Building the Kantorovich potential of three electrons on 8 sites of a diamond lattice

A finite lattice model has three electrons, at most one per site. With coordinates in units of 1/√3, the sites are A (0,1,0), B (1,0,1), C (2,1,2), D (0,3,2), E (1,2,3), F (0,1,4), G (2,3,4), H (3,2,5). The Coulomb pair energy 60/r is rounded to w = 60, 37, 31, 26, 24, 21, 18 at squared distances r² = 1, 8/3, 11/3, 16/3, 19/3, 8, 35/3. The mean occupations are ρ = A 0.15, B 0.2, C 0.3, D 0.2, E 0.35, F 0.3, G 0.55, H 0.95. A plan is a mixture of configurations (lists of occupied sites) with these means, and V is the least mean repulsion of any plan. No quantum state with these occupations has less.

The pair energies are
   B  C  D  E  F  G  H
A 60 37 37 31 26 21 18
B    60 31 37 31 24 21
C       37 60 37 37 31
D          60 37 37 24
E             60 60 37
F                37 31
G                   60

Given any potential u on the sites, call a configuration's repulsion minus its sum of u its net energy. If c is the lowest of the 56 net energies, averaging gives V ≥ c + Σ u_i ρ_i. Start from the Hartree potential Σ_{j≠i} w_ij ρ_j, rounded: u = A 78, B 89, C 107, D 98, E 128, F 99, G 116, H 76. The lowest are BEG, BFG, with c = 121 − 89 − 128 − 116 = −212, so V ≥ −212 + 291.7 = 79.7.

If every lowest configuration has at most k electrons in a set S, but ρ(S) > k, raising u on S by δ gains δ(ρ(S) − k), until a fuller configuration ties. Each step scans many sets for an S with a large gain. It lists the configurations that are lowest, then one that ties with them soonest and its present net energy.
1. S = GH has ρ = 1.5 but gets 1 from BEG, BFG. BGH has 2 there, at 105 − 89 − 116 − 76 = −176, so δ = 36. Now u = (78, 89, 107, 98, 128, 99, 152, 112), c = −248, V ≥ 97.7.
2. S = EFH has ρ = 1.6 but gets 1 from BEG, BFG, BGH. EGH has 2 there, at 157 − 128 − 152 − 112 = −235, so δ = 13. Now u = (78, 89, 107, 98, 141, 112, 152, 125), c = −261, V ≥ 105.5.
3. S = CDH has ρ = 1.45 but gets at most 1 from BEG, BFG, BGH, EGH, FGH. CGH has 2 there, at 128 − 107 − 152 − 125 = −256, so δ = 5. Now u = (78, 89, 112, 103, 141, 112, 152, 130), c = −266, V ≥ 107.75.
4. S = CDEFH has ρ = 2.1 but gets at most 2 from BGH, CGH, EGH, FGH. CEH has 3 there, at 128 − 112 − 141 − 130 = −255, so δ = 11. Now u = (78, 89, 123, 114, 152, 123, 152, 141), c = −288, V ≥ 108.85.
5. S = AD has ρ = 0.35 but gets none from CEH, CFH, CGH, EFH, EGH, FGH. CDH has 1 there, at 92 − 123 − 114 − 141 = −286, so δ = 2. Now u = (80, 89, 123, 116, 152, 123, 152, 141), c = −288, V ≥ 109.55.
6. S = AB has ρ = 0.35 but gets none from CDH, CEH, CFH, CGH, DEH, DFH, DGH, EFH, EGH, FGH. AEH has 1 there, at 86 − 80 − 152 − 141 = −287, so δ = 1. Now u = (81, 90, 123, 116, 152, 123, 152, 141), c = −288, V ≥ 109.9.
7. S = ABCDEFG has ρ = 2.05 but gets 2 from AEH, BEH, CDH, CEH, CFH, CGH, DEH, DFH, DGH, EFH, EGH, FGH. CFG has 3 there, at 111 − 123 − 123 − 152 = −287, so δ = 1. Now u = (82, 91, 124, 117, 153, 124, 153, 141), c = −290, V ≥ 109.95.

The lowest configurations can now be mixed into ρ, and such a plan attains the bound:
probability | configuration | repulsion | sum of u
0.25 | FGH | 37 + 31 + 60 = 128 | 418
0.2 | BEH | 37 + 21 + 37 = 95 | 385
0.15 | AEH | 31 + 18 + 37 = 86 | 376
0.15 | CGH | 37 + 31 + 60 = 128 | 418
0.1 | CDH | 37 + 31 + 24 = 92 | 382
0.1 | DGH | 37 + 24 + 60 = 121 | 411
0.05 | CFG | 37 + 37 + 37 = 111 | 401
Hence V = 0.25·128 + 0.2·95 + 0.15·86 + 0.15·128 + 0.1·92 + 0.1·121 + 0.05·111 = 109.95, which is 35.92 below the mean field, Σ_{i<j} w_ij ρ_i ρ_j ≈ 145.87. Relative to that 35.92, the gap was 84% initially, 12% after step 2, 3.1% after step 4 and 0.14% after step 6.

Since c doesn't depend on ρ, the same u is a tangent bound for every other density:
charge moved | tangent bound | exact | an optimal plan
0.05 from A to C | 109.95 + 0.05·42 = 112.05 | 112.05 | 0.25 FGH + 0.2 BEH + 0.2 CGH + 0.1 AEH + 0.1 CDH + 0.05 CFG + 0.05 DEH + 0.05 DGH
0.15 from D to B | 109.95 − 0.15·26 = 106.05 | 107.55 | 0.2 BEH + 0.2 FGH + 0.15 AEH + 0.15 BGH + 0.15 CGH + 0.05 CDH + 0.05 CFG + 0.05 CFH
0.2 from E to D | 109.95 − 0.2·36 = 102.75 | 104.75 | 0.25 CDH + 0.2 BGH + 0.2 FGH + 0.15 AEH + 0.1 DGH + 0.05 CFG + 0.05 DFH
0.6 from H to A | 109.95 − 0.6·59 = 74.55 | 90.65 | 0.35 AEH + 0.2 ACG + 0.15 AFG + 0.15 BDG + 0.05 ACF + 0.05 BFG + 0.05 CDF